Lattice gas on the breathing pyrochlore lattice, with V₁, V₂, W₁ and W₂

The infinite breathing pyrochlore lattice has sites (0,0,0), (2,2,0), (2,0,2), (0,2,2), repeated with periods (5,5,0), (5,0,5) and (0,5,5), with metric R² = x² + y² + z². Each site has an occupation n = 0 or 1, and H = Σ V nᵢnⱼ + Σ W nᵢnⱼnₖ, counting each pair once, with couplings labelled by symmetry class. W₁ acts on every image of the equilateral triangle (0,0,0), (2,2,0), (2,0,2) (1 per site). W₂ acts on every image of the equilateral triangle (−3,0,−3), (−3,−3,0), (0,0,0) (1 per site).

class | R² | example | pairs per site
1 | 8 | (0,0,0) to (2,2,0) | 3/2
2 | 18 | (−3,−3,0) to (0,0,0) | 3/2

Bound the least energy per site E₀ at each density θ from 0 to 1, for (V₁, V₂, W₁, W₂) = (8, 8, 3, 1), (−20, 5, 6, −2), (3, 1, −1, −1), (12, −2, 6, −1) and (5, 2, −3, −1).

With spatial averages θ = ⟨n⟩, P = ⟨nᵢnⱼ⟩ and T = ⟨nᵢnⱼnₖ⟩, the energy per site is E = (3/2)V₁P₁ + (3/2)V₂P₂ + W₁T₁ + W₂T₂. An inequality that holds in every state of a small cluster can be averaged over all the cluster's symmetry images. That makes it a linear constraint on these moments in any configuration, periodic or not. Below, a, b, c, … are the values on a cluster's sites, in order, and brackets give the classes of their pairs. Coexisting domains of two structures attain the chord between their points (θ, E). Kanamori's method proves a chord to be E₀ by writing E minus the chord as a sum of nonnegative terms.

For (8, 8, 3, 1), E = 12P₁ + 12P₂ + 3T₁ + T₂. A search of periodic cells suggests these structures, with moments (θ, P₁, P₂, T₁, T₂):
I: the empty lattice; (0, 0, 0, 0, 0); E = 0
II: particles only where x + y ≡ 4 mod 5 (4-site cell, space group R3m); (1/4, 0, 0, 0, 0); E = 0
III: particles only where z ≡ 2 mod 5 (4-site cell, space group Imm2); (1/2, 1/6, 1/6, 0, 0); E = 4
IV: vacancies only where x − z ≡ 3 mod 5 (4-site cell, space group R3m); (3/4, 1/2, 1/2, 1/4, 1/4); E = 13
V: the full lattice; (1, 1, 1, 1, 1); E = 28

Chord I–II is exact, as E = 12P₁ + 12P₂ + 3T₁ + T₂ ≥ 0.
On the regular tetrahedron a (0,−3,−3), b (−3,0,−3), c (−3,−3,0), d (0,0,0) [all pairs in class 2], the integer N = a+b+c+d has ⟨N⟩ = 4θ and ⟨N²⟩ = 4θ + 12P₂, so (N−1)(N−2) ≥ 0 gives L₁ = 1 − 4θ + 6P₂ ≥ 0.
On the regular tetrahedron a (0,0,0), b (2,2,0), c (2,0,2), d (0,2,2) [all pairs in class 1], N = a+b+c+d has ⟨N⟩ = 4θ and ⟨N²⟩ = 4θ + 12P₁, so (N−1)(N−2) ≥ 0 gives L₂ = 1 − 4θ + 6P₁ ≥ 0.
Chord II–III is exact, as E − (16θ − 4) = 2L₁ + 2L₂ + 3T₁ + T₂ ≥ 0.
On (−3,0,−3), (−3,−3,0), (0,0,0) [all pairs in class 2; abc in T₂], L₃ = ⟨(1−a)(1−b)(1−c)⟩ = 1 − 3θ + 3P₂ − T₂ ≥ 0.
On (0,0,0), (2,2,0), (2,0,2) [all pairs in class 1; abc in T₁], L₄ = ⟨(1−a)(1−b)(1−c)⟩ = 1 − 3θ + 3P₁ − T₁ ≥ 0.
On the regular tetrahedron a (0,0,0), b (2,2,0), c (2,0,2), d (0,2,2), add these lines, whose means follow the arrows:
  a + b + c + d → 4θ
  −2(ab + ac + ad + bc + bd + cd) → −12P₁
  3(abc + abd + acd + bcd) → 12T₁
Over 2⁴ states the least sum is 0, so L₅ = θ − 3P₁ + 3T₁ ≥ 0.
On the regular tetrahedron a (0,−3,−3), b (−3,0,−3), c (−3,−3,0), d (0,0,0), add:
  a + b + c + d → 4θ
  −2(ab + ac + ad + bc + bd + cd) → −12P₂
  3(abc + abd + acd + bcd) → 12T₂
Over 2⁴ states the least sum is 0, so L₆ = θ − 3P₂ + 3T₂ ≥ 0.
Chord III–IV is exact, as E − (36θ − 14) = (13/2)L₃ + (15/2)L₄ + (7/2)L₅ + (5/2)L₆ ≥ 0.
On the sites of L₄, ⟨a(1−b)(1−c) + b(1−a)(1−c) + c(1−a)(1−b)⟩ = 3θ − 6P₁ + 3T₁, so L₇ = θ − 2P₁ + T₁ ≥ 0.
On the sites of L₃, ⟨a(1−b)(1−c) + b(1−a)(1−c) + c(1−a)(1−b)⟩ = 3θ − 6P₂ + 3T₂, so L₈ = θ − 2P₂ + T₂ ≥ 0.
Chord IV–V is exact, as E − (60θ − 32) = 14L₃ + 18L₄ + 21L₇ + 15L₈ ≥ 0.

So at chemical potential μ the ground state has θ = 1/4 for 0 < μ < 16, θ = 1/2 for 16 < μ < 36 and θ = 3/4 for 36 < μ < 60. A linear program at fixed θ also bounds E₀, starting from the range that the one-site moment leaves each term alone (Fréchet's inequalities). The table gives its bound at the θ of II, III and IV as larger clusters are admitted, and the worst gap there, relative to the 5/2 by which III beats a random arrangement with the same θ, which has E = 13/2.

θ | 1/4 | 1/2 | 3/4 | gap
each term alone (Fréchet) | 0 | 0 | 13 | 160%
plus L on ≤ 3 sites | 0 | 4 | 13 | 0
plus L on ≤ 4 sites | 0 | 4 | 13 | 0

For (−20, 5, 6, −2), E = −30P₁ + (15/2)P₂ + 6T₁ − 2T₂. The candidates are:
I: θ = 0, E = 0
VI: particles only at (0,0,0), (2,2,0), (2,0,2), (0,2,2), with periods (10,0,0), (0,10,0), (0,0,10) (16-site cell, space group P-43m); (1/4, 1/4, 0, 1/4, 0); E = −6
VII: particles only where y ≡ 0 mod 2 (8-site cell, space group P-4m2); (1/2, 1/2, 1/6, 1/2, 0); E = −43/4
VIII: vacancies only at (0,0,0), (2,2,0), (2,0,2), (0,2,2), with periods (10,0,0), (0,10,0), (0,0,10) (16-site cell, space group P-43m); (3/4, 3/4, 1/2, 3/4, 1/4); E = −59/4
V: θ = 1, E = −37/2

On the sites of L₃, ⟨ab(1−c) + ac(1−b) + bc(1−a)⟩ = 3P₂ − 3T₂, so L₉ = P₂ − T₂ ≥ 0.
On the sites of L₄, ⟨ab(1−c) + ac(1−b) + bc(1−a)⟩ = 3P₁ − 3T₁, so L₁₀ = P₁ − T₁ ≥ 0.
Chord I–VI is exact, as E + 24θ = 24L₇ + 2L₉ + 18L₁₀ + (11/2)P₂ ≥ 0.
On the sites of L₆, add:
  −4(a + b + c + d) → −16θ
  4(ab + ac + ad + bc + bd + cd) → 24P₂
  −3(abc + abd + acd + bcd) → −12T₂
Over 2⁴ states the least sum is −4, so L₁₁ = 1 − 4θ + 6P₂ − 3T₂ ≥ 0.
Chord VI–VII is exact, as E − (−19θ − 5/4) = (7/12)L₁ + 24L₇ + 18L₁₀ + (2/3)L₁₁ ≥ 0.
Chord VII–VIII is exact, as E − (−16θ − 11/4) = (11/4)L₃ + (1/4)L₆ + 24L₇ + 18L₁₀ ≥ 0.
Chord VIII–V is exact, as E − (−15θ − 7/2) = (7/2)L₃ + 24L₇ + (3/2)L₈ + 18L₁₀ ≥ 0.
So θ = 1/4 for −24 < μ < −19, θ = 1/2 for −19 < μ < −16 and θ = 3/4 for −16 < μ < −15. At θ = 1/2 the linear program's bound, with Fréchet's inequalities always kept, drops from −43/4 to −47/4 without L₇. No other single L matters there.

For (3, 1, −1, −1), E = (9/2)P₁ + (3/2)P₂ − T₁ − T₂. The candidates are:
I: θ = 0, E = 0
II: θ = 1/4, E = 0
IX: particles only where 3x + z ≡ 0, 1, 2, 7, 10, 13 mod 15 (12-site cell, space group C2); (1/2, 1/6, 1/3, 0, 1/3); E = 11/12
X: vacancies only where 2x + z ≡ 1, 4, 7 mod 15 (12-site cell, space group Cm); (3/4, 1/2, 2/3, 1/4, 2/3); E = 7/3
V: θ = 1, E = 4

Chord I–II is exact, as E = L₉ + L₁₀ + (7/2)P₁ + (1/2)P₂ ≥ 0.
On the sites of L₅, add:
  −4(a + b + c + d) → −16θ
  4(ab + ac + ad + bc + bd + cd) → 24P₁
  −3(abc + abd + acd + bcd) → −12T₁
Over 2⁴ states the least sum is −4, so L₁₂ = 1 − 4θ + 6P₁ − 3T₁ ≥ 0.
Chord II–IX is exact, as E − ((11/3)θ − 11/12) = (5/12)L₂ + (1/2)L₉ + (1/6)L₁₁ + (1/3)L₁₂ ≥ 0.
Chord IX–X is exact, as E − ((17/3)θ − 23/12) = (7/4)L₄ + (1/4)L₅ + (1/2)L₉ + (1/6)L₁₁ ≥ 0.
Chord X–V is exact, as E − ((20/3)θ − 8/3) = (5/2)L₄ + (3/2)L₇ + (1/2)L₉ + (1/6)L₁₁ ≥ 0.
So θ = 1/4 for 0 < μ < 11/3, θ = 1/2 for 11/3 < μ < 17/3 and θ = 3/4 for 17/3 < μ < 20/3. At θ = 1/4 the linear program's bound drops from 0 to −1/16 without L₉. No other single L matters there.

For (12, −2, 6, −1), E = 18P₁ − 3P₂ + 6T₁ − T₂. The candidates are:
I: θ = 0, E = 0
XI: particles only at (0,−3,−3), (−3,0,−3), (−3,−3,0), (0,0,0), with periods (10,0,0), (0,10,0), (0,0,10) (16-site cell, space group P-43m); (1/4, 0, 1/4, 0, 1/4); E = −1
XII: particles only where y ≡ 0, 7 mod 10 (8-site cell, space group P-4m2); (1/2, 1/6, 1/2, 0, 1/2); E = 1
XIII: vacancies only at (0,−3,−3), (−3,0,−3), (−3,−3,0), (0,0,0), with periods (10,0,0), (0,10,0), (0,0,10) (16-site cell, space group P-43m); (3/4, 1/2, 3/4, 1/4, 3/4); E = 15/2
V: θ = 1, E = 20

Chord I–XI is exact, as E + 4θ = 4L₈ + 5L₉ + 18P₁ + 6T₁ ≥ 0.
Chord XI–XII is exact, as E − (8θ − 3) = 3L₂ + 4L₈ + 5L₉ + 6T₁ ≥ 0.
Chord XII–XIII is exact, as E − (26θ − 12) = 12L₄ + 6L₅ + 4L₈ + 5L₉ ≥ 0.
Chord XIII–V is exact, as E − (50θ − 30) = 30L₄ + 36L₇ + 4L₈ + 5L₉ ≥ 0.
So θ = 1/4 for −4 < μ < 8, θ = 1/2 for 8 < μ < 26 and θ = 3/4 for 26 < μ < 50.

For (5, 2, −3, −1), E = (15/2)P₁ + 3P₂ − 3T₁ − T₂. The candidates are:
I: θ = 0, E = 0
II: θ = 1/4, E = 0
III: θ = 1/2, E = 7/4
V: θ = 1, E = 13/2

Chord I–II is exact, as E = L₉ + 3L₁₀ + (9/2)P₁ + 2P₂ ≥ 0.
Chord II–III is exact, as E − (7θ − 7/4) = (1/6)L₁ + (1/4)L₂ + (1/3)L₁₁ + L₁₂ ≥ 0.
Chord III–V is exact, as E − ((19/2)θ − 3) = L₃ + (3/2)L₄ + (1/2)L₁₂ ≥ 0.
So θ = 1/4 for 0 < μ < 7 and θ = 1/2 for 7 < μ < 19/2.

The searches whose results were kept took 0.1 s, with candidate clusters and inequalities already listed.